A wire network of five cells at flux 1/8 per square

· 1 1 · 2 ·
3 4 1 2 2 5

Equal digits mark the unit squares of one cell, and thin wires follow the cells' outlines. With f = 1/8 flux quanta per square, bound the lowest eigenvalue λ of (−i d/ds − a)², where a is the vector potential along a wire and junctions are Kirchhoff. In a superconductor, λ sets the Little–Parks shift of Tc.

Bounds are rounded outwards (lower ones down, upper ones up). Percentages come from the printed bounds.

From the picture's lower left corner, the junctions are at A(1, 1), B(3, 1), C(5, 1), D(1, 0), E(2, 0), F(3, 0), G(5, 0). A ring of length P whose flux is δ from an integer costs at least (2πδ/P)². Share out each wire's kinetic energy among rings:

cells enclosed | wires | P | flux | level | share | share×level ≥
1 | AB AE BF EF | 8 | 3/8 | 9π²/1024 | 1/10 | 0.0086
2 | BC BF CG FG | 8 | 3/8 | 9π²/1024 | 3/10 | 0.0260
3 | AD AD′ | 4 | 1/8 | π²/256 | 1/5 | 0.0077
5 | CG CG′ | 4 | 1/8 | π²/256 | 7/10 | 0.0269
1, 4 | AB AD BF DE EF | 8 | 1/2 | π²/64 | 3/10 | 0.0462
2, 5 | BC BF CG′ FG | 10 | 1/2 | π²/100 | 3/10 | 0.0296
3, 4 | AD′ AE DE | 6 | 1/4 | π²/144 | 7/10 | 0.0479

No wire's shares may exceed 1 in all, and each wire collects share×level from every ring through it. The phase θ is for later.

wire | cells beside it | ℓ | θ = 2πf∫x dy | share used | cost per probability
AB | 1 | 4 | −π/2 | 2/5 | 0.0086 + 0.0462 = 0.0548
AD | 3, 4 | 1 | −π/4 | 1/2 | 0.0077 + 0.0462 = 0.0539
AD′ | 3 | 3 | 0 | 9/10 | 0.0077 + 0.0479 = 0.0556
AE | 1, 4 | 2 | −π/2 | 4/5 | 0.0086 + 0.0479 = 0.0565
BC | 2 | 4 | −π/4 | 3/5 | 0.0260 + 0.0296 = 0.0556
BF | 1, 2 | 1 | −3π/4 | 1 | 0.0086 + 0.0260 + 0.0462 + 0.0296 = 0.1104
CG | 2, 5 | 1 | −5π/4 | 1 | 0.0260 + 0.0269 = 0.0529
CG′ | 5 | 3 | −3π/2 | 1 | 0.0269 + 0.0296 = 0.0565
DE | 4 | 1 | 0 | 1 | 0.0462 + 0.0479 = 0.0941
EF | 1 | 1 | 0 | 2/5 | 0.0086 + 0.0462 = 0.0548
FG | 2 | 2 | 0 | 3/5 | 0.0260 + 0.0296 = 0.0556

The cheapest wire bounds the whole, so λ ≥ 0.0529, set by CG. From above, London's trial state has constant modulus. If its phase winds (1, 0, 0, 0, 0) times around the cells, its loop currents 2πj obey Kirchhoff's equations, with lengths as resistances and winding − flux as the source:

8j₁ − j₂ − 2j₄ = 1 − 3/8
−j₁ + 8j₂ − j₅ = −3/8
4j₃ − j₄ = −1/8
−2j₁ − j₃ + 4j₄ = −1/8
−j₂ + 4j₅ = −1/8

Thus j = (65, −39, −29, −3, −38)/904, and Σj×(right side) = 8/113. Times 4π², over the total length 23, this gives λ ≤ 0.1216. The windings (0, 0, 0, 0, 0) give the next-lowest value, 0.1270.

Solving on each wire gives an exact count. The levels below k² number Σ⌊kℓ/π⌋ plus the negative pivots of the Hermitian matrix with diagonal Σ cot kℓ and off-diagonals −Σexp(iθ)/sin kℓ.

Here every kℓ is below π, so only the pivots count.

k | pivots, A to G | count
0.3108 | 5.59, 3.59, 3.88, 3.56, 2.14, 2.09, 0.00020 | 0
0.3109 | 5.59, 3.59, 3.88, 3.55, 2.13, 2.09, −0.0021 | 1

The count gives 0.096596 ≤ λ ≤ 0.096659. The rings reach 55% of that upper bound, and London's exceeds it by 26%.

The three methods at this and other fields:

flux f | rings' bound, best shares | λ | London's bound | windings
1/20 | 0.0120 | 0.0201 to 0.0202 | 0.0204 | (0, 0, 0, 0, 0)
1/10 | 0.0365 | 0.0758 to 0.0759 | 0.0813 | (0, 0, 0, 0, 0)
1/8 | 0.0543 | 0.096596 to 0.096659 | 0.122 | (1, 0, 0, 0, 0)
1/5 | 0.0616 | 0.107 to 0.108 | 0.115 | (1, 1, 0, 0, 0)
3/10 | 0.0222 | 0.0915 to 0.0916 | 0.145 | (1, 1, 0, 0, 0)
2/5 | 0.0510 | 0.140 to 0.141 | 0.272 | (1, 1, 0, 1, 0)
1/2 | 0.100 | 0.167 to 0.168 | 0.327 | (2, 1, 1, 0, 1)